A strict-correlation bound on the ground state of two electrons hopping on 6 sites of a square lattice

A finite lattice model has two spin-polarized electrons, at most one per site. The sites are A (0,0), B (1,0), C (2,0), D (3,0), E (1,1), F (2,1):

  A B C D
    E F

The Coulomb pair energy 100/r is rounded to w = 100, 71, 50, 45, 33 at squared distances r² = 1, 2, 4, 5, 9. An attraction −w to each of D and E (−140 on the site itself) gives the rounded site energies v = A −104, B −150, C −171, D −185, E −185, F −171. With n_i counting the particles on site i, the Hamiltonian is Ĥ = T + Σ v_i n_i + W, where W is the total repulsion and T hops with amplitude −t = −30 along the bonds AB, BC, BE, CD, CF, EF. E₀ is its lowest eigenvalue.

Bounds are rounded outwards (lower ones down, upper ones up). Gaps come from the printed numbers.

The pair energies are
    B   C   D   E   F
A 100  50  33  71  45
B     100  50 100  71
C         100  71 100
D              45  71
E                 100

Upper bounds. Without hopping, the best configuration (list of occupied sites) is DE, with repulsion 45 and site energy −370, so E₀ ≤ −325. A trial vector from diagonalizing 15 states gives E₀ ≤ −374.75, with ⟨n⟩ = A 0.02, B 0.18, C 0.25, D 0.76, E 0.64, F 0.16 (rounding makes them total 2.01). Gaps are relative to the 49.75 that hopping gains.

Lower bounds. For any potential u, Ĥ = (T + Σ (v_i + u_i) n_i) + (W − Σ u_i n_i). The first part describes free fermions, and is at least the sum of its lowest filled levels, which are rounded down here. The second is classical, and is at least its minimum over the 15 configurations.
1. Take u = 0. The filled levels sum to −236.70 − 201.45 = −438.15. The classical minimum is 33, at AD. So E₀ ≥ −405.15 (gap 61%).
2. Take u = −v, which leaves bare hopping. The filled levels sum to −67.41 − 24.06 = −91.47. The classical minimum is 45 − 370 = −325, at DE. So E₀ ≥ −416.47 (gap 84%).
3. Take the mean field of the trial occupations, Σ_{j≠i} w_ij ⟨n_j⟩, rounded and shifted: u = (33, 65, 81, 0, 12, 82). The filled levels sum to −199.12 − 189.01 = −388.13. The classical minimum is 71 − 147 = −76, at BF. So E₀ ≥ −464.13 (gap 180%).
4. Maximize over u, which is Kohn–Sham theory with the strictly correlated functional, and round: u = (0, 26, 52, 26, 21, 47). The filled levels sum to −203.11 − 172.86 = −375.97. The classical minimum is 50 − 52 = −2, at AC (tied with AF, BD, BF, CE, DE and DF). So E₀ ≥ −377.97 (gap 6.5%).

Before u is rounded, mixtures of the free ground states and of the classical minima share one density, A 0.02, B 0.20, C 0.29, D 0.71, E 0.62, F 0.16 (uncertified). The determinant of the filled levels is itself a trial state, with energy at most −373.6. The gap of 3.22 has two sources: the trial vector lies 0.79 above step 4's sum of levels and 2.43 above its classical minimum. Eight of the vector's likeliest configurations are
configuration | repulsion W | Σu | W − Σu above its minimum | probability
DE | 45 | 47 | 0 | 0.457
CE | 71 | 73 | 0 | 0.160
BD | 50 | 52 | 0 | 0.143
DF | 71 | 73 | 0 | 0.117
CD | 100 | 78 | 24 | 0.033
CF | 100 | 99 | 3 | 0.028
BC | 100 | 78 | 24 | 0.027
AD | 33 | 26 | 9 | 0.012

Changing the hopping, with u optimized anew and each gap relative to that hopping's gain:
t | E₀ ≥, with u = 0 | E₀ ≥, best u | E₀ ≤ | gap
2 | −337.7 | −325.30036 | −325.29959 | 0.26%
5 | −341.3 | −326.8861 | −326.8586 | 1.5%
20 | −377.5 | −352.54 | −350.71 | 7.1%
30 | −405.2 | −377.97 | −374.75 | 6.5%
50 | −462.2 | −433.52 | −428.78 | 4.6%
200 | −906.2 | −878.59 | −871.04 | 1.4%